Choosing moments to bound the energy of an eight-site piece of the triangular lattice in the extended Hubbard model

The sites, with one orbital each, lie on a triangular grid:

       1   2
 3   4       5   6
       7   8

The eight nearest-neighbour bonds are 1–2, 3–4, 5–6, 7–8, 1–4, 2–5, 4–7 and 5–8. The Hamiltonian is H = −t Σ hᵢⱼ + U Σ nᵢ↑nᵢ↓ + V Σ (nᵢ − 1)(nⱼ − 1), where hᵢⱼ = Σσ (c†ᵢσ cⱼσ + h.c.) hops along a bond. Here t = 1, U = 4 and V = 1 on the bonds, so energies are in units of t.

E₀ is the lowest energy of this finite lattice model with eight electrons. Which of 11 families of constraints raise a lower bound on it most cheaply?

Bounds are rounded outwards (lower ones down, upper ones up), and in the table of candidates, shares between 1.5% and 2% are rounded down. Unless stated otherwise, gaps and percentages come from the printed numbers.

The one-electron levels are ±2.170, ±1.481, ±1 and ±0.311, so eight free electrons close a shell below a gap of 0.622, at a total of −9.92. With the interaction, the best determinant found, which breaks spin symmetry with |n↑ − n↓| up to 0.83, gives E₀ ≤ −4.574, and a Lanczos vector of spin 0 over 4900 determinants gives E₀ ≤ −5.353. Their difference, 0.779, serves as the correlation energy.

A ground state makes the matrix ⟨A†B⟩ positive semidefinite for A, B in any list of operators, and has ⟨A†(Σnᵢ − 8)⟩ = 0, so the least ⟨H⟩ under these conditions is a lower bound. The first list has 1, cᵢσ, nᵢ, nᵢ↑nᵢ↓, cᵢ↑cᵢ↓, the spins Sᵢ and their adjoints. Averaging over spin rotations, particle–hole conjugation and the four permutations of the sites that preserve H leaves 54 unknown moments, and the bound is −9.925, which up to rounding is no better than dropping the interaction. No state has the optimal moments found. They make site 4 empty, single and double with probabilities p₀ = 0.000, p₁ = 1.000 and p₂ = 0.000, for which Cauchy–Schwarz limits √(⟨h₁₄⟩² + ⟨h₃₄⟩² + ⟨h₄₇⟩²) to √(8p₁)(√p₀ + √p₂) = 0.00, yet they have √(0.905² + 1.517² + 0.905²) = 1.98.

At site 4 the equations of motion are
  [c₄↑, H] = −c₁↑ − c₃↑ − c₇↑ + 4n₄↓c₄↑ + φc₄↑,
  [n₄↓c₄↑, H] = 4n₄↓c₄↑ + φn₄↓c₄↑ − (n₄↓c₁↑ − S⁻₄c₁↓ + c†₁↓c₄↑c₄↓) − (n₄↓c₃↑ − S⁻₄c₃↓ + c†₃↓c₄↑c₄↓) − (n₄↓c₇↑ − S⁻₄c₇↓ + c†₇↓c₄↑c₄↓),
where φ = (n₁ − 1) + (n₃ − 1) + (n₇ − 1) is the potential of the other sites.
They suggest some of these 11 candidates, each taken together with adjoints, spin-rotated images and i ↔ j:
- Hubbard operators: nᵢ↓cᵢ↑ on the 8 sites
- bond hops: c†ᵢσ cⱼσ′ on the 8 bonds
- bond pairs: cᵢσ cⱼσ′ on the 8 bonds
- spin-dressed electrons: Sᶻᵢcⱼ↑ + S⁻ᵢcⱼ↓ on the 8 bonds
- charge-dressed electrons: nᵢcⱼ↑ on the 8 bonds
- pair-dressed holes: c†ⱼ↓cᵢ↑cᵢ↓ on the 8 bonds
- exchange operators: Sᵢ·Sⱼ on the 8 bonds
- spin twists: Sᵢ×Sⱼ on the 8 bonds
- distant spin dressings: Sᶻᵢcₖ↑ + S⁻ᵢcₖ↓ on the 10 pairs i, k two bonds apart
- two-site density matrices: ρ ⪰ 0 on the 8 bonds
- four-site density matrices: ρ ⪰ 0 on the 12 connected sets of four

Each round tries every candidate left. The table gives the share of the remaining gap that it closes, and in brackets the moments that it adds. Of those that close at least 2% and a third of the round's largest share, the best per added moment is kept. A row ends when its family is kept. We stop after six rounds. Figures for sets whose bounds aren't printed use unrounded values.

candidate | round 1 | round 2 | round 3 | round 4 | round 5 | round 6
Hubbard operators | 61% (14)
bond hops | 84% (50) | 62% (50) | 3% (47) | 14% (44) | 9% (41) | 4% (36)
bond pairs | 34% (20) | 0% (20) | 0% (17) | 0% (14) | 0% (14) | 0.2% (14)
spin-dressed electrons | 0% (32) | 12% (42) | 44% (61)
charge-dressed electrons | 53% (32) | 68% (42)
pair-dressed holes | 35% (27) | 1.7% (40) | 27% (61) | 30% (80)
exchange operators | 0% (23) | 0% (23) | 0% (23) | 0% (23) | 0% (23) | 0% (23)
spin twists | 0% (10) | 0% (10) | 0% (10) | 7% (10) | 5% (10) | 0.2% (10)
distant spin dressings | 0% (42) | 10% (57) | 31% (87) | 35% (107) | 34% (127)
two-site density matrices | 28% (3) | 10% (0) | 1% (0) | 0% (0) | 0% (0) | 0% (0)
four-site density matrices | 93% (1267) | 87% (1256) | 67% (1227) | 60% (1188) | 51% (1139) | 43% (1092)

round | added | moments | largest block | seconds for the kept set | E₀ ≥ | gap/correlation energy
1 | Hubbard operators | 68 | 6 | 0.04 | −7.143 | 230%
2 | charge-dressed electrons | 110 | 11 | 0.04 | −5.927 | 74%
3 | spin-dressed electrons | 171 | 16 | 0.06 | −5.676 | 41%
4 | pair-dressed holes | 251 | 21 | 0.06 | −5.580 | 29%
5 | distant spin dressings | 378 | 26 | 0.1 | −5.502 | 19%
6 | four-site density matrices | 1470 | 26 | 2.6 | −5.438 | 11%

The spin-dressed electrons work together with the Hubbard operators: they raise the bound by under 0.001 in round 1, but by 0.213 in round 2. Once the charge-dressed electrons are in, the gain from four-site density matrices falls from 1.554 to 0.387. Leaving one family out of the final set multiplies its gap by 1.65 (Hubbard operators), 1.69 (charge-dressed electrons), 1.65 (spin-dressed electrons), 1.24 (pair-dressed holes), 1.33 (distant spin dressings) and 1.75 (four-site density matrices).

Here are some uncertified moments of the optima found, beside the symmetry-averaged trial state's. Spin correlations are left out where the energy needn't fix them yet.

moment | round 1 | round 2 | round 6 | trial state
⟨n₁↑n₁↓⟩ | 0.149 | 0.117 | 0.131 | 0.130
⟨n₃↑n₃↓⟩ | 0.074 | 0.064 | 0.081 | 0.086
⟨n₄↑n₄↓⟩ | 0.178 | 0.153 | 0.151 | 0.151
⟨h₁₂⟩ | 1.387 | 1.274 | 1.358 | 1.365
⟨h₁₄⟩ | 0.987 | 0.913 | 0.827 | 0.796
⟨h₃₄⟩ | 1.232 | 1.155 | 1.193 | 1.242
⟨S₁·S₂⟩ | – | – | −0.421 | −0.422
⟨S₁·S₄⟩ | – | – | −0.168 | −0.155
⟨S₃·S₄⟩ | – | – | −0.366 | −0.387

The mean occupations per one-electron orbital, each rounded on its own, are:

level | round 1 | round 2 | round 6 | trial state
−2.170 | 1.979 | 1.955 | 1.905 | 1.905
−1.481 | 1.956 | 1.867 | 1.850 | 1.846
−1.000 | 1.903 | 1.785 | 1.822 | 1.815
−0.311 | 1.480 | 1.362 | 1.511 | 1.536
0.311 | 0.520 | 0.638 | 0.489 | 0.464
1.000 | 0.097 | 0.215 | 0.178 | 0.185
1.481 | 0.044 | 0.133 | 0.150 | 0.154
2.170 | 0.021 | 0.045 | 0.094 | 0.095

With the multipliers checked in interval arithmetic, the families kept give −5.438 ≤ E₀ ≤ −5.353. For other values of V, here is the bracket with the first list and Hubbard operators, and the share of it that one more family closes.

V | 0 | 0.5 | 2 | 4
E₀ ≤ | −4.560 | −4.924 | −6.566 | −17.649
E₀ ≥ | −5.277 | −6.098 | −10.281 | −20.888
bond hops | 0.3% | 41% | 78% | 78%
bond pairs | 0% | 0% | 0% | 0%
spin-dressed electrons | 54% | 27% | 3% | 4%
charge-dressed electrons | 20% | 53% | 76% | 83%
pair-dressed holes | 7% | 4% | 1% | 3%
exchange operators | 0% | 0% | 0% | 0%
spin twists | 0% | 0% | 0% | 0%
distant spin dressings | 30% | 18% | 1% | 1%
two-site density matrices | 0% | 8% | 10% | 2%
four-site density matrices | 75% | 83% | 89% | 99%